A polyomino of 13 squares in the magnetic field B = 2

■ ■ · ·
■ ■ ■ ■
■ ■ ■ ■
■ ■ ■ ·

These unit squares have the origin at the picture's lower left corner. Bound the lowest eigenvalue λ₁ of the continuum (−i∇ − A)², with curl A = B and hard walls.

Bounds, including that on |A|, are rounded outwards (lower ones down, upper ones up). Percentages come from the printed bounds.

The flux is 2×13/2π = 4.14 quanta. Take A = B(−0.5y + 1, 0.5x − 0.8).

hull corner | A/B | squared
(0, 4) | (−1, −0.8) | 1.64
(0, 0) | (1, −0.8) | 1.64
(3, 0) | (1, 0.7) | 1.49
(4, 1) | (0.5, 1.2) | 1.69
(4, 3) | (−0.5, 1.2) | 1.69
(2, 4) | (−1, 0.2) | 1.04

So |A| ≤ 1.3B, and by the triangle inequality no √λₙ moves faster than 1.3 per unit of B. If the bound so carried for level n exceeds Ritz value n − 1, Lehmann–Goerisch restores tight lower bounds below n. Each step thus spends at least one level. At B = 0, where Lehmann–Goerisch starts the chain from Liu's bound on a higher level, 1.7543 ≤ λ₁ ≤ 1.7545. Each row carries one bound to the next field, checks it against the Ritz value below it, and encloses λ₁ there.

at the old B | new B | carried bound | Ritz | λ₁
λ₃₁ ≥ 37.77 | 0.18 | (√37.77 − 0.234)² ≥ 34.94 | λ₃₀ ≤ 34.38 | 1.760 to 1.761
λ₂₇ ≥ 32.27 | 0.2 | (√32.27 − 0.026)² ≥ 31.97 | λ₂₆ ≤ 31.39 | 1.761 to 1.762
λ₂₆ ≥ 31.17 | 0.24 | (√31.17 − 0.052)² ≥ 30.59 | λ₂₅ ≤ 30.00 | 1.764 to 1.765
λ₂₄ ≥ 29.69 | 0.38 | (√29.69 − 0.182)² ≥ 27.73 | λ₂₃ ≤ 27.33 | 1.780 to 1.781
λ₂₂ ≥ 26.62 | 0.44 | (√26.62 − 0.078)² ≥ 25.82 | λ₂₁ ≤ 25.41 | 1.788 to 1.790
λ₂₀ ≥ 24.72 | 0.5 | (√24.72 − 0.078)² ≥ 23.95 | λ₁₉ ≤ 23.74 | 1.798 to 1.800
λ₁₈ ≥ 23.03 | 0.62 | (√23.03 − 0.156)² ≥ 21.55 | λ₁₇ ≤ 21.19 | 1.822 to 1.823
λ₁₇ ≥ 21.12 | 0.66 | (√21.12 − 0.052)² ≥ 20.64 | λ₁₆ ≤ 20.51 | 1.831 to 1.833
λ₁₆ ≥ 20.39 | 0.78 | (√20.39 − 0.156)² ≥ 19.00 | λ₁₅ ≤ 18.83 | 1.862 to 1.863
λ₁₅ ≥ 18.74 | 0.82 | (√18.74 − 0.052)² ≥ 18.29 | λ₁₄ ≤ 18.02 | 1.873 to 1.874
λ₁₄ ≥ 17.98 | 0.9 | (√17.98 − 0.104)² ≥ 17.10 | λ₁₃ ≤ 17.04 | 1.897 to 1.898
λ₁₃ ≥ 16.95 | 1.02 | (√16.95 − 0.156)² ≥ 15.68 | λ₁₂ ≤ 15.45 | 1.937 to 1.939
λ₁₂ ≥ 15.41 | 1.1 | (√15.41 − 0.104)² ≥ 14.60 | λ₁₁ ≤ 14.44 | 1.967 to 1.968
λ₁₁ ≥ 14.41 | 1.18 | (√14.41 − 0.104)² ≥ 13.63 | λ₁₀ ≤ 13.42 | 1.998 to 1.999
λ₁₀ ≥ 13.40 | 1.34 | (√13.40 − 0.208)² ≥ 11.92 | λ₉ ≤ 11.87 | 2.067 to 2.068
λ₉ ≥ 11.84 | 1.4 | (√11.84 − 0.078)² ≥ 11.30 | λ₈ ≤ 11.12 | 2.095 to 2.096
λ₈ ≥ 11.08 | 1.46 | (√11.08 − 0.078)² ≥ 10.56 | λ₇ ≤ 10.41 | 2.124 to 2.125
λ₇ ≥ 10.36 | 1.68 | (√10.36 − 0.286)² ≥ 8.600 | λ₆ ≤ 8.450 | 2.239 to 2.240
λ₆ ≥ 8.445 | 1.8 | (√8.445 − 0.156)² ≥ 7.562 | λ₅ ≤ 7.486 | 2.307 to 2.308
λ₅ ≥ 7.455 | 1.98 | (√7.455 − 0.234)² ≥ 6.231 | λ₄ ≤ 6.133 | 2.417 to 2.418
λ₄ ≥ 6.126 | 2 | (√6.126 − 0.026)² ≥ 5.997 | λ₃ ≤ 4.636 | 2.42978 to 2.42992

After 21 steps with 1191 quintic functions (9.0 s), 2.42978 ≤ λ₁ ≤ 2.42992, a width of 0.021% of the magnetic shift, which is about 2.42992 − 1.7543 = 0.67562. Also 3.392 ≤ λ₂ ≤ 3.393 and 4.634 ≤ λ₃ ≤ 4.636. The Landau bound λ₁ ≥ B reaches 82% of λ₁, and the diamagnetic bound, which is the field-free 1.7543, reaches 72%. Uncertified, the field-free state has the position covariance C ≈ [0.422, −0.026; −0.026, 0.386], so its shift B² det C/tr C ≈ 0.803 in the best linear gauge is 1.19 times the true one.